3-state Potts model on the square lattice, with J₁, J₂, J₃, J₄ and J₆

The infinite square lattice consists of the integer points (x, y), with metric R² = x² + y². Each site has one of 3 colours s, and H = Σ J δ(sᵢ, sⱼ), counting each pair once, with couplings labelled by symmetry class.

class | R² | example | pairs per site
1 | 1 | (0,0) to (1,0) | 2
2 | 2 | (0,0) to (1,1) | 2
3 | 4 | (0,0) to (2,0) | 2
4 | 5 | (0,0) to (2,1) | 4
6 | 9 | (0,0) to (3,0) | 2

Bound the ground-state energy per site, E₀, for (J₁, J₂, J₃, J₄, J₆) = (−8, 2, −1, 2, 1), (3, 1, 2, 1, −1) and (20, 20, 3, −3, 7).

With spatial averages P = ⟨δ(sᵢ, sⱼ)⟩, the energy per site is E = 2J₁P₁ + 2J₂P₂ + 2J₃P₃ + 4J₄P₄ + 2J₆P₆. An inequality that holds in every state of a small cluster can be averaged over all the cluster's symmetry images. That makes it a linear constraint on these moments in any configuration, periodic or not. Below, a, b, c, … are the values on a cluster's sites, in order, and brackets give the classes of their pairs. Each step adds a constraint that the last optimum violates, and minimizes E again. The steps were picked from a wider search, with the final certificate known.

For (−8, 2, −1, 2, 1), E = −16P₁ + 4P₂ − 2P₃ + 8P₄ + 2P₆. Term by term, E ≥ −18 at the moments (P₁, P₂, P₃, P₄, P₆) = (1, 0, 1, 0, 0).
On the right triangle a (0,0), b (1,0), c (0,1) [ab, ac in class 1; bc in 2], weights −1, 1, 1 give ⟨Σ N²⟩ = 3 − 4P₁ + 2P₂ ≥ 1, or L₁ = 1 − 2P₁ + P₂ ≥ 0. Here N is the total weight of the sites of one colour, and 3 integers with a given sum have the least Σ N² when as equal as possible. It was −1 at the last optimum; now linear programming gives E ≥ −14 at (1, 1, 1, 0, 0).
On the triangle a (0,0), b (1,0), c (2,1) [ab in 1; bc in 2; ac in 4], weights 1, −1, 1 give ⟨Σ N²⟩ = 3 − 2P₁ − 2P₂ + 2P₄ ≥ 1, or L₂ = 1 − P₁ − P₂ + P₄ ≥ 0. It was −1; now E ≥ −34/3 at (2/3, 1/3, 1, 0, 0).
On (0,0), (1,0), (3,0) [ab in 1; bc in 3; ac in 6], weights 1, −1, 1 give ⟨Σ N²⟩ = 3 − 2P₁ − 2P₃ + 2P₆ ≥ 1, or L₃ = 1 − P₁ − P₃ + P₆ ≥ 0. It was −2/3; now E ≥ −10 at (2/3, 1/3, 1, 0, 2/3).
On a (−1,−1), b (0,0), c (1,0), d (0,1) [bc, bd in 1; ab, cd in 2; ac, ad in 4], weights 1, −1, 1, 1 give ⟨Σ N²⟩ = 4 − 4P₁ + 4P₄ ≥ 1+1, or L₄ = 1 − 2P₁ + 2P₄ ≥ 0. It was −1/3; now E ≥ −9 at (1/2, 0, 1, 0, 1/2).
On a (−2,0), b (0,0), c (1,0), d (0,1) [bc, bd in 1; cd in 2; ab in 3; ad in 4; ac in 6], weights 1, −1, 1, 1 give ⟨Σ N²⟩ = 4 − 4P₁ + 2P₂ − 2P₃ + 2P₄ + 2P₆ ≥ 1+1, or L₅ = 1 − 2P₁ + P₂ − P₃ + P₄ + P₆ ≥ 0. It was −1/2; now E ≥ −17/2 at (3/4, 1/2, 1, 1/4, 3/4).
On a (0,−1), b (−2,0), c (0,0), d (1,0), e (0,1) [ac, cd, ce in 1; ad, de in 2; ae, bc in 3; ab, be in 4; bd in 6], weights 1, 1, −2, 1, 1 give ⟨Σ N²⟩ = 8 − 12P₁ + 4P₂ − 2P₃ + 4P₄ + 2P₆ ≥ 1+1, or L₆ = 3 − 6P₁ + 2P₂ − P₃ + 2P₄ + P₆ ≥ 0. It was −1/4; now E ≥ −8 at (3/4, 1/2, 1, 1/4, 1).
The certificate is E + 8 = 2L₄ + 2L₆, in which no term is negative. From above, a search of periodic cells suggests colour 1 where y ≡ 0 mod 5; colour 2 for 1, 2; otherwise colour 3 (5-site cell). Per cell 7 of 10, 4 of 10, 5 of 10, 4 of 20 and 5 of 10 pairs are alike, and the moments are (7/10, 2/5, 1/2, 1/5, 1/2), so E₀ = −8.
Relative to the ordering energy (a uniformly random configuration’s energy minus this one’s), −4/3 + 8 = 20/3, the gap went 150%, 90%, 50%, 30%, 15%, 7.5%, 0, and dropping one constraint reopens it to 10% (L₄) or 7.5% (L₆). The simpler choice of colour 1 where y ≡ 0 mod 3; colour 2 for 1; otherwise colour 3 (3-site cell) has moments (1/2, 0, 1/2, 0, 1), so the certificate's nonzero term is L₆ = 1/2, and it lies 2·(1/2) = 1 above the lower bound.

For (3, 1, 2, 1, −1), E = 6P₁ + 2P₂ + 4P₃ + 4P₄ − 2P₆. With L₁ to L₆, E ≥ −2 at (0, 0, 0, 0, 1).
On a (−1,0), b (0,0), c (1,0), d (0,2) [ab, bc in 1; ac, bd in 3; ad, cd in 4], unit weights give ⟨Σ N²⟩ = 4 + 4P₁ + 4P₃ + 4P₄ ≥ 4+1+1, or L₇ = −1 + 2P₁ + 2P₃ + 2P₄ ≥ 0. It was −1; now E ≥ 0 at (0, 0, 0, 1/2, 1).
On the square a (0,0), b (1,0), c (0,1), d (1,1) [ab, ac, bd, cd in 1; ad, bc in 2], unit weights give ⟨Σ N²⟩ = 4 + 8P₁ + 4P₂ ≥ 4+1+1, or L₈ = −1 + 4P₁ + 2P₂ ≥ 0. It was −1; now E ≥ 1/2 at (1/4, 0, 0, 1/4, 1).
On the square a (0,−1), b (−1,0), c (1,0), d (0,1) [ab, ac, bd, cd in 2; ad, bc in 3], unit weights give ⟨Σ N²⟩ = 4 + 8P₂ + 4P₃ ≥ 4+1+1, or L₉ = −1 + 4P₂ + 2P₃ ≥ 0. It was −1; now E ≥ 3/5 at (1/5, 1/10, 3/10, 0, 1).
On (0,0), (3,0), (1,1) [ac in 2; bc in 4; ab in 6], weights −1, 1, 1 give ⟨Σ N²⟩ = 3 − 2P₂ + 2P₄ − 2P₆ ≥ 1, or L₁₀ = 1 − P₂ + P₄ − P₆ ≥ 0. It was −1/10; now E ≥ 2/3 at (1/6, 1/6, 1/6, 1/6, 1).
On a (0,−1), b (0,0), c (1,0), d (2,0), e (0,1) [ab, bc, be, cd in 1; ac, ce in 2; ae, bd in 3; ad, de in 4], unit weights give ⟨Σ N²⟩ = 5 + 8P₁ + 4P₂ + 4P₃ + 4P₄ ≥ 4+4+1, or L₁₁ = −1 + 2P₁ + P₂ + P₃ + P₄ ≥ 0. It was −1/6; now E ≥ 1 at (0, 1/2, 0, 1/2, 1).
The certificate is E − 1 = L₁₀ + 3L₁₁ + P₃ + (1 − P₆). Take colour 1 where x − y ≡ 0 mod 3; colour 2 for 1; otherwise colour 3 (3-site cell). Per cell 0 of 6, 3 of 6, 0 of 6, 6 of 12 and 6 of 6 pairs are alike, which matches the optimum, so E₀ = 1.
Relative to the ordering energy, 14/3 − 1 = 11/3, the gap went 82%, 27%, 14%, 11%, 9.1%, 0, and dropping one constraint reopens it to 9.1% (L₁₁). Dropping just L₁₀ costs nothing. For general couplings the multipliers are 2J₄ − J₂ on L₁₀, J₂ + 2J₄ on L₁₁, 2J₁ − 2J₂ − 4J₄ on P₁, 2J₃ − J₂ − 2J₄ on P₃ and J₂ − 2J₄ − 2J₆ on (1 − P₆). Varying J₄ alone, the proof holds for 1/2 ≤ J₄ ≤ 1.

For (20, 20, 3, −3, 7), E = 40P₁ + 40P₂ + 6P₃ − 12P₄ + 14P₆. With L₁ to L₁₁, E ≥ 1 at (1/4, 0, 1/2, 1, 0).
On (0,0), (2,1), (1,2) [bc in 2; ab, ac in 4], weights −1, 1, 1 give ⟨Σ N²⟩ = 3 + 2P₂ − 4P₄ ≥ 1, or L₁₂ = 1 + P₂ − 2P₄ ≥ 0. It was −1; now E ≥ 7 at (1/4, 0, 1/2, 1/2, 0).
The certificate is E − 7 = 10L₈ + 3L₉ + 6L₁₂ + 2P₂ + 14P₆. Take colour 1 where 3x + y ≡ 0, 1 mod 6; colour 2 for 2, 3; otherwise colour 3 (6-site cell). Per cell 3 of 12, 0 of 12, 6 of 12, 12 of 24 and 0 of 12 pairs are alike, which matches the optimum, so E₀ = 7.
Relative to the ordering energy, 88/3 − 7 = 67/3, the gap went 27%, 0, and dropping one constraint reopens it to 45% (L₈), 13% (L₉) or 27% (L₁₂). As P₄ = 1/2 − (1/2)L₁₂ + (1/2)P₂, any configuration within ε of E₀ has 1/2 − (1/12)ε ≤ P₄ ≤ 1/2 + (1/4)ε.

The searches whose results were kept took 0.2 s.